Bounds on the charge gap of a C₉H₇ radical with one square and one hexagon in the Hubbard model

The molecule is C₉H₇, with the SMILES [CH2]c1ccc2c(c1)C=C2. Its nine carbons, numbered in that order, have one π orbital each, and the 10 bonds are 1–2–…–7, 8–9, 2–7, 5–9 and 6–8. The Hamiltonian is H = −t Σ hᵢⱼ + U Σ nᵢ↑nᵢ↓, where hᵢⱼ = Σσ (c†ᵢσ cⱼσ + h.c.) hops along a bond. Here t = 1 and U = 8, so energies are in units of t.

E(N) is the lowest energy of this finite lattice model with N π electrons and any spin. We bound Δ = E(10) + E(8) − 2E(9), the model's ionization energy less its electron affinity.

Bounds are rounded outwards (lower ones down, upper ones up). Differences and percentages come from the printed numbers.

The Hückel levels are ±2.3824, ±1.6866, ±1.1345, ±0.4387 and 0, so nine free electrons leave an open shell, with one in the orbital at 0. Atom by atom, the frontier orbital is (0.50, 0, −0.50, 0, 0.50, 0, 0, −0.50, 0) at 0. The graph is bipartite, so particle–hole symmetry gives E(10) = E(8) + 8.

energy | N = 8 | N = 9 | N = 10 | second difference
free electrons | −11.2844 | −11.2844 | −11.2844 | 0.0000
least interaction energy | 0 | 0 | 8 | 8
best determinant found (upper bounds) | −3.468 | −2.431 | 4.532 | 5.926
Lanczos vector (upper bounds) | −4.708 | −3.103 | 3.292 | 4.790

The Lanczos vectors have spins 0, 1/2 and 0. To prove Δ > 0, lower bounds on E(8) and E(10) must add up to more than 2×(−3.103) = −6.206. For each N we minimize ⟨H⟩ over moments for which ⟨A†B⟩ is a positive semidefinite matrix and ⟨A†(Σnᵢ − N)⟩ = 0, and verify the dual solution in interval arithmetic. For N = 9 every multiplet has a member with total Sᶻ = ½, so that is fixed too. Rung 0 draws A and B from 1, cᵢσ, nᵢ, nᵢ↑nᵢ↓, cᵢ↑cᵢ↓ and the spins Sᵢ, and each later rung adds a family, all together with adjoints, spin-rotated images and i ↔ j.

rung | added | most moments | seconds | E(8) ≥ | E(9) ≥ | E(10) ≥ | Δ ≥ | Δ ≤
0 | – | 306 | 0.3 | −11.285 | −11.285 | −3.285 | −8.364 | 21.154
1 | nᵢ↓cᵢ↑ on the 9 atoms | 414 | 0.4 | −6.377 | −4.017 | 1.623 | 1.452 | 6.618
2 | Sᶻᵢcⱼ↑ + S⁻ᵢcⱼ↓ on the 10 bonds | 888 | 2.4 | −5.558 | −3.502 | 2.442 | 3.090 | 5.588
3 | Sᶻᵢcₖ↑ + S⁻ᵢcₖ↓ on the 12 pairs i, k two bonds apart | 1888 | 12 | −5.321 | −3.288 | 2.679 | 3.564 | 5.160
4 | nᵢcⱼ↑ on the 10 bonds | 2910 | 49 | −5.222 | −3.282 | 2.778 | 3.762 | 5.148
5 | three-site density matrices, ρ ⪰ 0 on the 14 connected triples | 3680 | 87 | −5.115 | −3.267 | 2.885 | 3.976 | 5.118
6 | c†ᵢσ cⱼσ′ and cᵢσ cⱼσ′ on the 10 bonds | 4108 | 112 | −5.115 | −3.266 | 2.885 | 3.976 | 5.116

Rung 1 is the first to prove Δ > 0. By the last, nine electrons are favoured over both 8 and 10 for every chemical potential between −3.103 + 5.115 = 2.012 and 2.885 + 3.103 = 5.988. Rung 2 shows that the determinants' 5.926 is too high. The last brackets on the three energies are 0.407, 0.163 and 0.407 wide, which makes that on Δ 1.140 wide, or 24% of the trial states' |Δ|.

Rung 4 gives these bounds when it is told less about the sector.

rung 4 with | E(8) ≥ | E(9) ≥ | E(10) ≥ | Δ ≥ | Δ ≤
no condition on Sᶻ | −5.222 | −3.303 | 2.778 | 3.762 | 5.190
only ⟨Σnᵢ⟩ = N | −5.222 | −3.303 | 2.778 | 3.762 | 5.190

These are some of the last rung's uncertified moments, with the trial states' in brackets.

moment | N = 8 | N = 9 | N = 10
⟨n₁⟩ | 0.946 (0.916) | 1.000 (1.000) | 1.054 (1.084)
⟨n₂⟩ | 0.862 (0.838) | 1.000 (1.000) | 1.137 (1.162)
⟨n₃⟩ | 0.887 (0.861) | 1.000 (1.000) | 1.113 (1.139)
⟨n₄⟩ | 0.887 (0.877) | 1.000 (1.000) | 1.113 (1.123)
⟨n₅⟩ | 0.856 (0.826) | 1.000 (1.000) | 1.144 (1.175)
⟨n₆⟩ | 0.857 (0.887) | 1.000 (1.000) | 1.143 (1.113)
⟨n₇⟩ | 0.876 (0.893) | 1.000 (1.000) | 1.124 (1.107)
Σ⟨nᵢ↑nᵢ↓⟩ | 0.276 (0.273) | 0.354 (0.338) | 1.276 (1.273)

For other values of U rung 3 gives:

U | E(8) | E(9) | E(10) | Δ ≥ | trial Δ | Δ ≤
1 | [−9.692, −9.645] | [−9.329, −9.278] | [−8.692, −8.645] | 0.172 | 0.266 | 0.368
2 | [−8.486, −8.328] | [−7.766, −7.635] | [−6.486, −6.328] | 0.298 | 0.614 | 0.876
4 | [−6.887, −6.490] | [−5.548, −5.324] | [−2.887, −2.490] | 0.874 | 1.668 | 2.116
16 | [−4.205, −3.522] | [−1.724, −1.637] | [11.795, 12.478] | 10.864 | 12.230 | 12.404